Glauber dynamics of the Ising model with mixed couplings in a field on the stack of kagome layers

Every site of the stack of kagome layers (each site has 4 in-plane bonds and 2 interlayer bonds) has a spin + or −. A configuration's weight has a factor 4/3 per in-plane bond with equal spins, 9/10 per interlayer bond with equal spins and 3 per +. At rate 1 each site is redrawn given the rest. Bound the generator's least nonzero decay rate Δ, for all large periodic systems whose sides are multiples of 6 cells.

All bounds and ranges are rounded outwards (lower limits down, upper ones up). The percentage width comes from the printed bounds.

Dobrushin's bound. A one-site difference between two coupled copies heals at rate 1. It spreads to a neighbour no faster than its influence, the total variation by which it changes that neighbour's law. So Δ ≥ 1 − Σ influence. Throughout, outside neighbours are treated as independent, even if shared or adjacent, which only adds cases. A site's law, as one neighbour (the partner) changes, with one row for each value of its odds:
other neighbours | odds +:− without the partner | P(+) if the partner is +, − | influence (decimals rounded up)
in-plane bond (largest only):
in-plane ++−, interlayer ++ | 81:25 | 108/133, 243/343 | 675/6517
in-plane ++−, interlayer +− | 4:1 | 16/19, 3/4 | 7/76
in-plane +−−, interlayer ++ | 729:400 | 243/343, 2187/3787 | 0.1310
in-plane +−−, interlayer +− | 9:4 | 3/4, 27/43 | 21/172
in-plane +−−, interlayer −− | 25:9 | 100/127, 25/37 | 525/4699
in-plane −−−, interlayer ++ | 6561:6400 | 2187/3787, 19683/45283 | 0.1429
in-plane −−−, interlayer +− | 81:64 | 27/43, 243/499 | 0.1410
in-plane −−−, interlayer −− | 25:16 | 25/37, 75/139 | 700/5143
interlayer bond (largest only):
in-plane +++−, interlayer + | 24:5 | 108/133, 16/19 | 4/133
in-plane +++−, interlayer − | 160:27 | 16/19, 1600/1843 | 48/1843
in-plane ++−−, interlayer + | 27:10 | 243/343, 3/4 | 57/1372
in-plane ++−−, interlayer − | 10:3 | 3/4, 100/127 | 19/508
in-plane +−−−, interlayer + | 243:160 | 2187/3787, 27/43 | 0.0505
in-plane +−−−, interlayer − | 15:8 | 27/43, 25/37 | 76/1591
in-plane −−−−, interlayer + | 2187:2560 | 19683/45283, 243/499 | 0.0524
in-plane −−−−, interlayer − | 135:128 | 243/499, 75/139 | 0.0526
With the largest influences rounded up, 1 − (4·0.1429 + 2·0.0526) gives Δ ≥ 0.3232.

Pairs. Minus the generator is a sum H of projectors hₓ = 1 − (conditional average over site x), which commute unless adjacent, so H² ≥ H + Σ{h,h′} over bonds. Also {h,h′} ≥ −c(h + h′), with c the two sites' maximal correlation given the rest. The largest distinct values:
bond | their odds without each other | joint weights | c²
in-plane | 6561:6400, 6561:6400 | [[43046721,31492800], [31492800,40960000]] | 0.0204
interlayer | 135:128, 135:128 | [[18225,19200], [19200,16384]] | 0.002766
So the largest c on each bond equals the largest influence, and this gains nothing on Dobrushin.

The coefficient of h may depend on the other sites, which h leaves alone. An exact check shows {h,h′} + ah + a′h′ ≥ 0 with these a, listed by the site's odds without its partner, for partner +, −:
interlayer bond: 128:15 → 0.02, 0.06; 2560:243 → 0.02, 0.05; 160:27 → 0.02, 0.07; 243:160 → 0.03, 0.09; 2187:2560 → 0.03, 0.09; 135:128 → 0.03, 0.09; 24:5 → 0.03, 0.08; 27:10 → 0.03, 0.09; 10:3 → 0.03, 0.09; 15:8 → 0.03, 0.09
in-plane bond: 144:25 → 0.11, 0; 6400:729 → 0.1, −0.01; 400:81 → 0.12, 0; 729:400 → 0.2, 0.05; 6561:6400 → 0.27, 0.11; 64:9 → 0.1, −0.01; 81:25 → 0.15, 0.02; 81:64 → 0.24, 0.09; 4:1 → 0.13, 0.01; 9:4 → 0.18, 0.04; 25:9 → 0.15, 0.03; 25:16 → 0.21, 0.08
Over its bonds, a site's a add up, for example, to 2·0.02 + 4·0.11 = 0.48 amid in-plane ++++, interlayer ++; 2·0.03 + 0 + 3·0.15 = 0.51 amid in-plane +++−, interlayer ++; 0.02 + 0.08 − 0.01 + 3·0.13 = 0.48 amid in-plane +++−, interlayer +−; 2·0.03 + 2·0.2 + 2·0.02 = 0.5 amid in-plane ++−−, interlayer ++; 0.09 + 0.03 + 2·0.01 + 2·0.18 = 0.5 amid in-plane ++−−, interlayer +−; 2·0.03 + 3·0.05 + 0.27 = 0.48 amid in-plane +−−−, interlayer ++; 0.09 + 0.03 + 0.24 + 3·0.04 = 0.48 amid in-plane +−−−, interlayer +−. The largest possible sum is 0.51, so Δ ≥ 0.49.

Clusters. A semidefinite program shares the products in H² among the bonds and the connected sets of k sites, so that each set's Σb{h,h′} + Σah is ≥ 0 for every boundary. Then Δ ≥ 1 − Σa, summed over the sets that contain a site.
k | shapes | boundary cases | Δ ≥ (each a constant) | Δ ≥ (each a depends on the neighbours) | unknowns in the latter | seconds
2 | 2 | 133 | 0.3234 | 0.536 | 44 | 0.1
3 | 4 | 2235 | 0.351 | 0.560 | 241 | 5
Without the positive products of non-neighbours, k = 3 gives 0.550.

Upper bound. Δ ≤ ⟨H²⟩/⟨H⟩ for any test function. Take Σεₓuₓ, with u = 1, −1 on +, − and ε changing sign across interlayer bonds only. With dₓ = hₓuₓ, the ratio is 1 + 2Σ_bonds Re(ε*ε′)⟨dd′⟩/Σ_sites |ε|²⟨d²⟩. Each average lies between its extremes over all boundary conditions of a surrounding patch:
patch | ⟨d²⟩ | ⟨dd′⟩ in-plane | ⟨dd′⟩ interlayer | Δ ≤
12 sites (0.03 s) | 0.447 to 0.682 | −0.0685 to −0.0321 | 0.01 to 0.0225 | 0.783
14 sites (0.05 s) | 0.462 to 0.679 | −0.068 to −0.0341 | 0.0104 to 0.0224 | 0.769
20 sites (1 s) | 0.479 to 0.604 | −0.067 to −0.038 | 0.0116 to 0.0221 | 0.710
Per cell, the last is 1 + (−12·0.038 − 6·0.0116)/(3·0.604). So 0.560 ≤ Δ ≤ 0.710, a width of 21% of the upper bound.